Is there a gap in a qubit chain with the move 011 ↔ 101 ↔ 110?

Each site of an infinite chain has the states |0⟩, |1⟩, and H = Σhᵢ, where hᵢ acts on 3 consecutive sites as P₁ + 2P₂, with orthogonal projectors on
P₁: 3|011⟩ − 2|101⟩ + 2|110⟩
P₂: the span of |010⟩, |100⟩, |111⟩
Bound Δ, the infimum of the positive spectrum over all finite defects and domain walls between zero-energy states.

All bounds are rounded outwards (lower ones down, upper ones up). The percentage width comes from the printed bounds, as does the percentage after “at least”, which is rounded down.

The moves conserve the count N(1). Up to period 3, the repeating pattern on which no term acts is 0.

Upper bounds. H maps a finite defect in such patterns only to other shapes and positions of it, and any positive level among these is at least Δ (z is the Bloch phase per step, tried at ±1). A search of hundreds of defects for low levels gave these examples:
- …000 1 000… cannot move. On it H = 4.
- …000 11 000… and …000 101 000… form a closed class, which travels in steps of 1. On it 17H = [[47+6z+6z⁻¹,−6−4z⁻¹], [−6−4z,106]]. At z = −1 the lowest level is (141 − √5057)/34 ≤ 2.05552.

On 4 sites, h₁+h₂ splits the strings on which it acts into connected classes:
0010 (and 2 more with this spectrum): 2
0011 0101 0110 1010 1100: [[9,−6,6,0,0], [−6,38,−4,0,0], [6,−4,13,−6,6], [0,0,−6,38,−4], [0,0,6,−4,38]]/17, characteristic polynomial (x − 2)(289x⁴ − 1734x³ + 3313x² − 2100x + 324), eigenvalues 0.225, 0.811, 2, 2.33, …
0100 (and 1 more with this spectrum): 4
0111 1011 1101 1110: [[43,−6,6,0], [−6,13,−10,6], [6,−10,8,−4], [0,6,−4,38]]/17, characteristic polynomial 289x⁴ − 1734x³ + 3215x² − 1742x + 16, eigenvalues 0.00935, 0.933, 2.32, 2.74

On 5 sites, h₁+h₂+h₃ has these classes:
00010 (and 2 more with this spectrum): 2
00011 00101 00110 01010 01100 10100 11000: [[9,−6,6,0,0,0,0], [−6,38,−4,0,0,0,0], [6,−4,13,−6,6,0,0], [0,0,−6,72,−4,0,0], [0,0,6,−4,47,−6,6], [0,0,0,0,−6,72,−4], [0,0,0,0,6,−4,38]]/17, eigenvalues 0.238, 0.842, 2.06, 2.36, …
00100 (and 3 more with this spectrum): 4
the 10 strings connected to 00111: eigenvalues 0.624, 0.707, 2, 2.10, …
01111 10111 11011 11101 11110: [[77,−6,6,0,0], [−6,47,−10,6,0], [6,−10,17,−10,6], [0,6,−10,42,−4], [0,0,6,−4,72]]/17, eigenvalues 0.657, 2.21, 3.14, 4.32, …
11111: 6

A short certificate, checked exactly, is M = 0.65{h₁,h₂} + 0.12{h₂,h₃} + 0.23{h₃,h₄} + 0.7{h₁,h₃} + 0.3{h₂,h₄} + {h₁,h₄} + ΣᵢΣ_P aᵢ(P) g(P) Pᵢ ≥ 0, where h = Σg(P) P:
projector | g | a₁, a₂, a₃, a₄ | g − Σa
P₁ | 1 | −0.65, 0.1, 0.25, 0.15 | 1.15
P₂ | 2 | 0.01, 0.4, 0.4, 0.04 | 1.15
The anticommutators have total weight 1 at each distance up to 3, as in H², and farther terms commute and have products ≥ 0. So the translates of M add up to at most H² − 1.15H, and Δ ≥ 1.15.

Lower bounds. Let εₘ be the least nonzero level of m consecutive terms with open ends. Terms more than 2 apart commute, so their products are ≥ 0, and ‖h‖ ≤ 2. Squaring the block and adding its translates, as Knabe did, then gives Δ ≥ (mεₘ − 2² × 2)/(m − 2), which no length below makes positive. More flexibly, a semidefinite program makes Σᵢⱼhᵢhⱼ/(m − |i − j|) − γΣhᵢ/m + Y⊗1 − 1⊗Y ≥ 0 on the block, where Y acts on the excited states of m − 1 terms, within each class of strings that they connect. Over all translates Y cancels and only distant products are missing, so H² ≥ γH and Δ ≥ γ.
m | largest matrix | εₘ ≥ | in the class of | unknowns in Y | γ | seconds
3 | 10 | 0.2376 | 00011 | 30 | fails (≈ −0.054) | 0.04
4 | 20 | 0.2378 | 000011 | 106 | 1.71 | 0.1
5 | 35 | 0.2378 | 0000011 | 408 | 2.05551 | 0.3
6 | 70 | 0.2378 | 00000011 | – | not run | 0.04
7 | 126 | 0.2378 | 000000011 | – | not run | 0.06
8 | 252 | 0.2378 | 0000000011 | – | not run | 0.1

What mattered at m = 5. Each version of that inequality is limited by a worst block state (uncertified), whose products at distance 0, 1, … add up to about the best γ, in units of its energy. With Y = 0 it has ≈0, ≈0, 2, 59, 39% of its energy on successive terms, whereas Y forces equal shares.
version | % of its energy in the leading parts of h | products by distance | γ
Y = 0 | P₁: 86, P₂: 14 | 1.1399, −1.2452, 0.1640, 0.0012, ≈0 | 0.0598
no products beyond distance 2 | P₁: 55, P₂: 45 | 1.455, −0.383, −0.531 | 0.540
full | P₂: 97, P₁: 3 | 1.975, −0.243, 0.321, 0.003, ≈0 | 2.05551

So 2.05551 ≤ Δ ≤ 2.05552, a width of under 0.001% of the upper bound. The level ε₈ ≤ 0.2379, with ≈0, ≈0, ≈0, ≈0, ≈0, 3, 61, 36% of its energy on successive terms, lies at least 88% below Δ: the ends put it inside the bulk gap.